Three protons and four neutrons in the 0f7/2 shell with pairing and a quadrupole force: bounds on the lowest I = 19/2, T = 1/2 level

Three protons and four neutrons occupy one j = 7/2 orbit, a finite basis of 16 states, as in the simplest model of ⁴⁷V on a ⁴⁰Ca core. In MeV,
H = −5 n₀ − 0.81 n₁ − 0.47 n₂ − 0.05 n₃ + 0.33 n₄ + 0.52 n₅ + 0.33 n₆ − 0.47 n₇,
where n_J counts the pairs of angular momentum J = 0, …, 7 (isospin 1 for even J, 0 for odd). The pair energies are those of a quadrupole–quadrupole attraction, rounded, with a further 4 MeV of attraction for J = 0. Bound E, the lowest of the twelve levels with total spin I = 19/2 and isospin T = 1/2.

Bounds are rounded outwards (lower ones down, upper ones up), and the certificate's collected terms down. Gaps and percentages come from the printed numbers.

⟨H⟩ depends only on the mean n_J ≥ 0, so minimizing it under any conditions that every state obeys bounds E from below. There are 7·6/2 = 21 pairs, so E ≥ 21·(−5) = −105. Written as a sum over pairs, T² fixes Y = n₀ + n₂ + n₄ + n₆ at T(T + 1)/2 + 3·7·5/8 = 27/2. Likewise I² fixes X = 2 n₁ + 6 n₂ + 12 n₃ + 20 n₄ + 30 n₅ + 42 n₆ + 56 n₇ at I(I + 1) + 7·5·j(j + 1) = 399/4 + 2205/4 = 651. These sum rules give −41.71, at n₀ = 8, n₆ = 11/2 and n₇ = 15/2.

The square of the rank-k multipole operator (k = 2, …, 7) can't be negative. Recoupled into pairs, it is G_k = 7 + 2 Σ R_k(J) n_J ≥ 0, with R_k(J) = −8(−1)^J{7/2 7/2 J; 7/2 7/2 k} (a 6j symbol). The isovector one (k ≥ 1) is G′_k = 21 + 2 (Σ_(J even) − 3 Σ_(J odd)) R_k(J) n_J ≥ 0. The SO(5) quasi-spin Casimir gives n₀ = [(7 − v)(15 − v)/4 + t(t + 1) − 3/4]/8 at seniority v and reduced isospin t. State counting allows (v, t) = (3, 1/2), (5, 3/2), (5, 1/2) and (7, 1/2), with n₀ = 3/2, 1, 5/8 and 0, so n₀ ≤ 3/2.

Of these 14 inequalities the minimum violates six. Each step imposes the violated one that raises the bound most. Only the closest runners-up are named, and bounds come from the unrounded minima.
1. Imposing n₀ ≤ 3/2 gives E ≥ −13.14, at n₀ = 3/2, n₂ = 91/12, n₆ = 53/12 and n₇ = 15/2. In its place, G₇ (which was −9.0) would give −27.45, G₅ (which was −10) would give −28.09 and G₃ (which was −11) would give −28.43.
2. G′₁ = 21 − (126 n₀ − 354 n₁ + 102 n₂ − 234 n₃ + 46 n₄ − 18 n₅ − 42 n₆ + 294 n₇)/63 is −79/3 there. Imposing G′₁ ≥ 0 gives E ≥ −11.49, at n₀ = 3/2, n₁ ≈ 1.92, n₂ = 301/64, n₆ = 467/64 and n₇ ≈ 5.58. In its place, G₇ (which was −3.1) would give −12.23.
3. G₃ = 7 − (462 n₀ + 286 n₁ + 22 n₂ − 186 n₃ − 202 n₄ + 6 n₅ + 238 n₆ − 98 n₇)/231 is −3.98 there. Imposing G₃ ≥ 0 gives E ≥ −10.03, at n₀ = 3/2, n₁ ≈ 1.92, n₂ ≈ 2.88, n₄ ≈ 2.98, n₆ ≈ 6.14 and n₇ ≈ 5.58. In its place, G′₂ (which was −1.4) would give −11.25.
4. G′₂ = 21 + (210 n₀ − 510 n₁ + 98 n₂ − 30 n₃ − 70 n₄ + 330 n₅ − 70 n₆ − 294 n₇)/105 is −4.34 there. Imposing G′₂ ≥ 0 gives E ≥ −9.98, at n₀ = 3/2, n₁ = 14/11, n₂ ≈ 3.51, n₃ ≈ 0.795, n₄ ≈ 1.95, n₆ ≈ 6.54 and n₇ ≈ 5.43.
Now all 14 hold. For a certificate, subtract the conditions with rounded multipliers, collect terms, and give all 21 pairs the lowest coefficient:
H ≥ H − 3.633 (3/2 − n₀) − 0.1501 G′₁ − 0.3748 G₃ − 0.01111 G′₂ − 0.8419 (Y − 27/2) − 0.02292 (X − 651)
≥ 14.8280 − 1.1814 n₀ − 1.1813 n₁ − 1.1811 n₂ − 1.1812 n₃ − 1.1811 n₄ − 0.2357 n₅ − 1.1811 n₆ − 1.1810 n₇
≥ 14.8280 − 21·1.1814 ≥ −9.99. The unrounded certificate, which isn't printed, proves the stronger −9.98.
Leaving out one group at a time, the linear program falls to −14.36 without seniority, to −11.97 without the G′_k and to −11.25 without the odd-rank G_k, and can spare the even-rank G_k.

Trial states in this sector bound E from above. One of greatest G₂, with n_J ≈ 0.85, 0.76, 3.10, 1.02, 3.12, 1.31, 6.42, 4.41, gives E ≤ −4.63. The best I = 19/2, T = 1/2 vector in 50 determinants (10 ms), with n_J ≈ 1.44, 0.56, 2.05, 1.08, 3.51, 1.79, 6.50, 4.07, gives E ≤ −6.37. The best vector's excess of 3.62 MeV over −9.99 comes from the certificate's terms (multiplier times value in the unrounded state), led by 0.9457·1.79 for n₅ (47%), 0.3748·2.16 for G₃ (22%), 0.1501·5.25 for G′₁ (22%), 3.633·0.0555 for (3/2 − n₀) (6%) and 0.01111·10.3 for G′₂ (3%).

For O of the form a†a†a† (T1) or a†a†a (T2), the three-body terms of O†O + OO† ≥ 0 cancel, which leaves 37 matrix conditions on the n_J, of size ≤ 8. Step 4 violates 16, above all T2 at rank 3/2 and isospin 1/2. That one implies −61 n₁ + 39 n₂ + 11 n₃ + 38 n₄ + 161 n₅ − 34 n₆ − 26 n₇ ≥ 0, where step 4 has −221, and this cut alone gives −8.92. With all 37, a minimum (uncertified) has n_J ≈ 1.50, 0.76, 2.57, 0.98, 2.95, 1.20, 6.48, 4.55.
conditions | E ≥ | gap | time
sum rules | −41.71 | 646% | <1 ms
linear program | −9.98 | 66% | 1 ms
+ T1 | −9.16 | 51% | 20 ms
+ T2 | −7.79 | 26% | 40 ms
Gaps to the upper bound are shares of the 5.47 MeV of binding below −0.90, the mean energy of all T = 1/2 states. So −7.79 ≤ E ≤ −6.37 MeV, with the lower bound from the T2 row, whose own certificate isn't printed.

Adding ⟨H⟩ ≤ −6.37 and extremizing each n_J encloses its mean in the true lowest state.
J | linear program | + T1, T2
0 | 0.50 to 1.50 | 1.13 to 1.50
1 | 0.00 to 2.15 | 0.12 to 1.15
2 | 0.52 to 5.82 | 1.44 to 3.22
3 | 0.00 to 3.68 | 0.33 to 2.20
4 | 0.00 to 6.01 | 2.54 to 4.61
5 | 0.00 to 3.57 | 0.85 to 2.47
6 | 4.92 to 9.05 | 5.80 to 7.29
7 | 3.17 to 5.46 | 3.71 to 4.58
An average state of this isospin has n₀ = 27/56, so the lowest one has at least 2.3 times as many J = 0 pairs.